A quantum dot of 14 unit cubes in three layers

Layer 1:
· · · ·
· · · ·
A B C ·
D · · ·

Layer 2:
· E F ·
· · G H
I J K ·
· L · ·

Layer 3:
· · · ·
· · · ·
M N · ·
· · · ·

Layers are stacked along z, with x to the right and y up the page. Bound the lowest eigenvalue λ of the continuum −∇² in the union of A to N, with ψ = 0 on its surface. Is the seven-point finite-difference eigenvalue a bound here?

Bounds are rounded outwards (lower ones down, upper ones up). Gaps come from the printed bounds.

Enlarging the dot lowers λ, so the enclosing 4×4×3 box gives λ ≥ π²(1/16 + 1/16 + 1/9) ≥ 2.330. The ball of the same volume 14, with a radius just under 1.4952, lies lower too (Faber–Krahn), so λ ≥ π²/1.4952² ≥ 4.414. Along a wall-to-wall chord of length ℓ, the kinetic energy is at least π²/ℓ² per unit probability. Summed over the axis-parallel chords through a point, 1/ℓ² is 1/9 + 1/9 + 1/4 = 17/36 in A, J and K; 1/9 + 1/9 + 1 = 11/9 in B and I; 1/9 + 1/4 + 1 = 49/36 in C, F, G, M and N; 1/4 + 1 + 1 = 9/4 in D, E, H and L. So λ ≥ 17π²/36 ≥ 4.660.

A plane section, which costs at least its own lowest level (certified separately), can replace two of the chords. Each cube then pays for its section and for the chord normal to it.

normal | sections and their lower bounds | a cheapest cube | λ ≥
x | BJLN 8.10; ADIM, CFGK 9.35; E, H 19.73 | B: 8.10 + π²/9 | 9.19
y | ABCIJKMN 2.72; EF, GH 12.33; D, L 19.73 | K: 2.72 + π²/9 | 3.81
z | EFGHIJKL 7.15; ABCD 9.35; MN 12.33 | I: 7.15 + π²/9 | 8.24

The inscribed 3×1×2 box ABCIJK gives λ ≤ 49π²/36 ≤ 13.44. A better trial state mixes the normalized ground states of four boxes, each extended by zero: u₁ on ABCIJK (3×1×2, level 13.44), u₂ on ABIJMN (2×1×3, level 13.44), u₃ on AD (1×2×1, level 22.21) and u₄ on JL (1×2×1, level 22.21). Where they overlap, (∫uᵢuⱼ, ∫∇uᵢ·∇uⱼ) is (0.656, 7.92) for u₁u₂; (0.129, 0.779) for u₁u₃ and u₂u₃; (0.258, 1.56) for u₁u₄ and u₂u₄. These are rounded to the safe side, and ψ = 10u₁ + 10u₂ + 2u₃ + 3u₄ has ∫ψ² ≥ 385.48 and ∫|∇ψ|² ≤ 4810.25, so λ ≤ 12.48.

Hersch's method gives each shared face its own number p, and adds p∫ψ² over that face to the energy on one side and −p∫ψ² on the other, which changes nothing in total. Each cube then separates into intervals with these Robin coefficients at their ends (∞ at walls), and λ is at least the lowest cube's level. The table gives each interval's two coefficients and its ground state, with rounded constants and coordinates measured within the cube, and adds up the exact levels, each rounded down.

cube | x ends: ground state | y | z | level ≥
A | (∞, −0.3): sin(1.35x) | (3.1, ∞): sin(2.47(1−y)) | (∞, −0.1): sin(1.50z) | 1.82 + 6.09 + 2.26 = 10.17
B | (0.3, 0.4): cos(0.812x − 0.35) | (∞, ∞): sin(πy) | (∞, −1.1): sinh(0.553z) | 0.65 + 9.86 − 0.31 = 10.20
C | (−0.4, ∞): sin(1.26(1−x)) | (∞, ∞): sin(πy) | (∞, −1.4): sinh(1.14z) | 1.59 + 9.86 − 1.31 = 10.14
D | (∞, ∞): sin(πx) | (∞, −3.1): sinh(3.09y) | (∞, ∞): sin(πz) | 9.86 − 9.54 + 9.86 = 10.18
E | (∞, −3.1): sinh(3.09x) | (∞, ∞): sin(πy) | (∞, ∞): sin(πz) | −9.54 + 9.86 + 9.86 = 10.18
F | (3.1, ∞): sin(2.47(1−x)) | (−2.4, ∞): sinh(2.36(1−y)) | (∞, ∞): sin(πz) | 6.09 − 5.56 + 9.86 = 10.39
G | (∞, 3.1): sin(2.47x) | (−2.4, 2.4): exp(−2.4y) | (∞, ∞): sin(πz) | 6.09 − 5.76 + 9.86 = 10.19
H | (−3.1, ∞): sinh(3.09(1−x)) | (∞, ∞): sin(πy) | (∞, ∞): sin(πz) | −9.54 + 9.86 + 9.86 = 10.18
I | (∞, −1.1): sinh(0.553x) | (∞, ∞): sin(πy) | (0.1, 0.8): cos(0.863z − 0.12) | −0.31 + 9.86 + 0.74 = 10.29
J | (1.1, 1): cos(1.33x − 0.69) | (3.1, ∞): sin(2.47(1−y)) | (1.1, 2): cos(1.54z − 0.62) | 1.77 + 6.09 + 2.36 = 10.22
K | (−1, ∞): (1−x) | (∞, 2.4): sin(2.36y) | (1.4, ∞): sin(2.15(1−z)) | 5.58 + 4.61 = 10.19
L | (∞, ∞): sin(πx) | (∞, −3.1): sinh(3.09y) | (∞, ∞): sin(πz) | 9.86 − 9.54 + 9.86 = 10.18
M | (∞, −1): x | (∞, ∞): sin(πy) | (−0.8, ∞): sin(0.759(1−z)) | 9.86 + 0.57 = 10.43
N | (1, ∞): sin(2.03(1−x)) | (∞, ∞): sin(πy) | (−2, ∞): sinh(1.92(1−z)) | 4.11 + 9.86 − 3.67 = 10.30

Hence λ ≥ 10.14, set by C, which beats the planes' 9.19. Subdividing tightens this. Each row below uses the optimal p on its grid for the lower bound, and Rayleigh–Ritz with piecewise triquadratic functions for the upper one. Graded parts grow as 1:3:5 from both ends.

parts per side | numbers p | functions | lower | upper | gap/upper | time
1 | 16 | 33 | 10.23 | 11.64 | 12% | 10 ms
2 equal | 232 | 531 | 10.55 | 11.45 | 7.9% | 50 ms
4 equal | 2272 | 5607 | 10.91 | 11.34 | 3.8% | 0.5 s
4 graded | 2272 | 5607 | 11.03 | 11.31 | 2.5% | 0.5 s
6 graded | 8136 | 20603 | 11.14 | 11.29 | 1.3% | 4.0 s

On a box, the seven-point Laplacian always underestimates λ. On this region it gives, in floating point:

spacing | inner points | eigenvalue | verdict
1/2 | 33 | 10.54 | too low
1/3 | 182 | 11.21 | inside the enclosure
1/4 | 531 | 11.37 | too high
1/6 | 2165 | 11.41 | too high
1/8 | 5607 | 11.39 | too high

It errs on both sides, so it is no bound of either kind.